Particular solutions in a notched hexagon

The vertices are A(0, 0), B(3, 0), C(3, 2), D(5, 1), E(4, 4) and F(0, 1), anticlockwise. Enclose the lowest eigenvalues of the continuum −∇² with hard walls.

Bounds are rounded outwards (lower ones down, upper ones up), and the relative error ε is rounded up.

In polar coordinates about a corner, with θ = 0 on the next side and continuous across the polygon, write [ν] = J_ν(1.89r) sin νθ. If ν is a multiple of 180°/angle, this vanishes on both adjacent sides. The sum u of the terms below solves −∇²u = 1.89²u exactly, and is fitted to be small on the walls. Every fit starts from an accurate finite-element estimate of the level.

corner | angle | terms | r, θ at (1.8, 1) | value there
A | 90° | 0.19[2] + 1.9[4] | 2.059, 29.1° | 0.5142
B | 90° | −0.12[2] − 0.02[4] | 1.562, 50.2° | −0.0564
C | 296.57° | 0.46[0.607] − 0.97[1.214] + 0.62[1.821] − 0.2[2.428] − 0.21[3.035] + 0.52[3.642] − 0.56[4.249] | 1.562, 246.4° | 0.7858
D | 45° | 0.44[4] | 3.200, 71.6° | −0.1485
E | 71.57° | 1.35[2.515] | 3.720, 16.9° | −0.2590
F | 126.87° | 0.78[1.419] − 0.12[2.838] − 1.7[4.256] | 1.800, 90.0° | 0.1680

side | u at its midpoint, corner by corner | proved bound on its size along the side
AB | −0.4152 − 0.0143 − 0.0564 + 0.4816 = −0.0043 | 0.018
BC | 0.630 − 0.105 − 0.081 − 0.441 = 0.003 | 0.026
CD | −0.243 + 0.055 + 0.311 − 0.133 = −0.010 | 0.042
DE | −0.391 − 0.006 − 0.084 + 0.454 = −0.027 | 0.034
EF | −0.333 − 0.009 + 0.323 = −0.019 | 0.032
FA | 0.0119 − 0.1674 + 0.0919 + 0.0509 = −0.0127 | 0.015

On the disc of radius 1 about (1.8, 1), the angular mean of u is 1.004 J₀(1.89r), whose square integrates to 1.004²π×1²(J₀² + J₁²), with J₀ = 0.288 and J₁ = 0.581 at the rim. So ‖u‖ ≥ 1.15. Then ε = (wall maximum)√area/‖u‖ ≤ 0.042√9.5/1.15 ≤ 0.12, and Moler–Payne puts a level between 1.89²/(1 ± ε), in [3.18, 4.06]. It is λ₁, since finite elements prove λ₂ ≥ 5.82. Longer sums, with the wavenumber refitted, give:

terms | relative error ε | lower | upper | time
24 | 0.0062 | 3.546 | 3.592 | 0.3 s
32 | 0.0030 | 3.558 | 3.580 | 0.4 s
40 | 0.00084 | 3.5660 | 3.5721 | 0.5 s
48 | 0.00025 | 3.5681 | 3.5700 | 0.6 s

With one corner left out and all 40 terms placed at the others, ε is 0.65 without C (ν = 0.607), 0.014 without F (ν = 1.419), 0.00097 without E (ν = 2.515), 0.00094 without A (ν = 2), 0.00086 without D (ν = 4) and 0.00084 without B (ν = 2).

Higher levels are enclosed in the same way, and numbered by finite-element bounds on their neighbours.

level | the one before ≤ | the next ≥ | ε, 48 terms | enclosure
2 | 3.57 | 7.06 | 0.0011 | 5.905 to 5.919
3 | 5.92 | 9.17 | 0.00057 | 7.1536 to 7.1618
4 | 7.16 | 11.4 | 0.0011 | 9.341 to 9.363